Sum-rule bounds on the Van Vleck susceptibility of fluoroacetylene

Fluoroacetylene, HCCF, is linear, in the order H–C–C′–F along z. It has C–H = 1.07 Å, C–C′ = 1.20 Å and C′–F = 1.28 Å. Ĥ is the Coulomb Hamiltonian of 10 electrons (12 more are frozen) in 10 orbitals: 1π⁴ 7σ² 2π⁴ of Hartree–Fock (RHF) in aug-cc-pVDZ, and the 5 virtual combinations spanning their coupled response to a magnetic field along x. Its rounded integrals define a finite-basis problem, not the continuum one. Energies are in Eh, with totals counted from E(RHF) = −175.665 Eh. The Fock levels are 1π −0.760 (88% on F), 7σ −0.721 (54% on C), 2π −0.418 (52% on C), v₁ 0.349, v₂ 0.368, v₃ 0.602, v₄ 1.289 and v₅ 1.603. Percentages are uncertified weights of orbitals on atoms and, below, of vectors in excitations i → a of the RHF determinant (only the largest are listed).

ψ is the lowest of 4936 ¹A₁ states (in C₂v). An excited state n, at ω above it, has strength s = |⟨n|L_x|ψ⟩|², with the electrons' angular momentum taken about the centre of nuclear charge. Bound ξ_xx = ½Σs/ω in atomic units, from the sums m_k = Σsωᵏ, which are expectation values in ψ, and a sharp floor under ω. Bounds are rounded outwards. Widths are taken from the printed bounds; other table entries, intermediate steps and diagnostics use unrounded values.

L_x takes ψ into 4836 excited ¹B₂ states, as 30% 1π → v₄, 27% 7σ → v₁ and 22% 1π → v₅. The lowest (96% 2π → v₂) has ω ≥ Δ = 0.512. Both ψ and Δ come from an untimed diagonalization, and are then verified. The sums are m₀ = 33.4633, m₁ = 44.0742, m₂ = 67.9516 and m₃ = 115.423. Putting every ω at Δ gives Unsöld's ξ_xx ≤ ½m₀/Δ = 16.732/0.512 ≈ 32.7. The mean is a₁ = m₁/m₀ = 1.3171, so by convexity ξ_xx ≥ 16.732/1.3171 ≈ 12.7. With the variance b₁² = m₂/m₀ − a₁² ≈ 0.2959, the worst case is a 2×2 matrix with elements a₁, b₁ and a* that has one level at Δ. That needs a* = 0.512 + 0.2959/(1.3171 − 0.512) ≈ 0.8795, so ξ_xx ≤ 16.732/(1.3171 − 0.2959/0.8795) ≈ 17.1. From m₃ the true element is a₂ ≈ 1.301, and 16.732/(1.3171 − 0.2959/1.301) ≈ 15.35 is a lower bound again. In general the sums through m_2k fix k Lanczos steps, and ξ_xx = ½m₀/(a₁ − b₁²/(a₂ − b₂²/…)). As the derivatives of 1/ω alternate in sign, this is too low when cut off after a_k (Gauss), and too high when closed by the a* that puts a pole at Δ (Radau):
k | a_k | b_k | a* | ξ_xx ≥ | ≤ | width/middle
1 | 1.317 | 0.5440 | 0.8795 | 12.7 | 17.1 | 30%
2 | 1.301 | 0.2661 | 0.6800 | 15.35 | 15.64 | 1.9%
3 | 1.549 | 0.8954 | 1.435 | 15.472 | 15.544 | 0.46%
4 | 3.425 | 1.987 | 2.496 | 15.494 | 15.522 | 0.18%
5 | 3.118 | 1.186 | 2.776 | 15.5118 | 15.5190 | 0.046%
6 | 3.342 | 1.257 | 3.304 | 15.5173 | 15.5187 | 0.0090%

The 6 steps take 160 ms. At k = 2, Gauss puts the rounded strengths 16.49 at 0.765 and 16.98 at 1.853, and Radau 3.85 at 0.512, 13.94 at 0.903 and 15.67 at 1.883. The uncertified spectrum's main lines are 1.60 at 0.513 (96% 2π → v₂), 12.8 at 0.781 (48% 7σ → v₁) and 6.27 at 1.941 (54% 1π → v₅). Radau's pole at Δ gives 24% of its bound, and the real level 10% of ξ_xx. The upper side has 42% of the unrounded slack.

For comparison, coupled Hartree–Fock with all electrons and all of aug-cc-pVDZ gives ξ_xx = 19.8 (uncertified).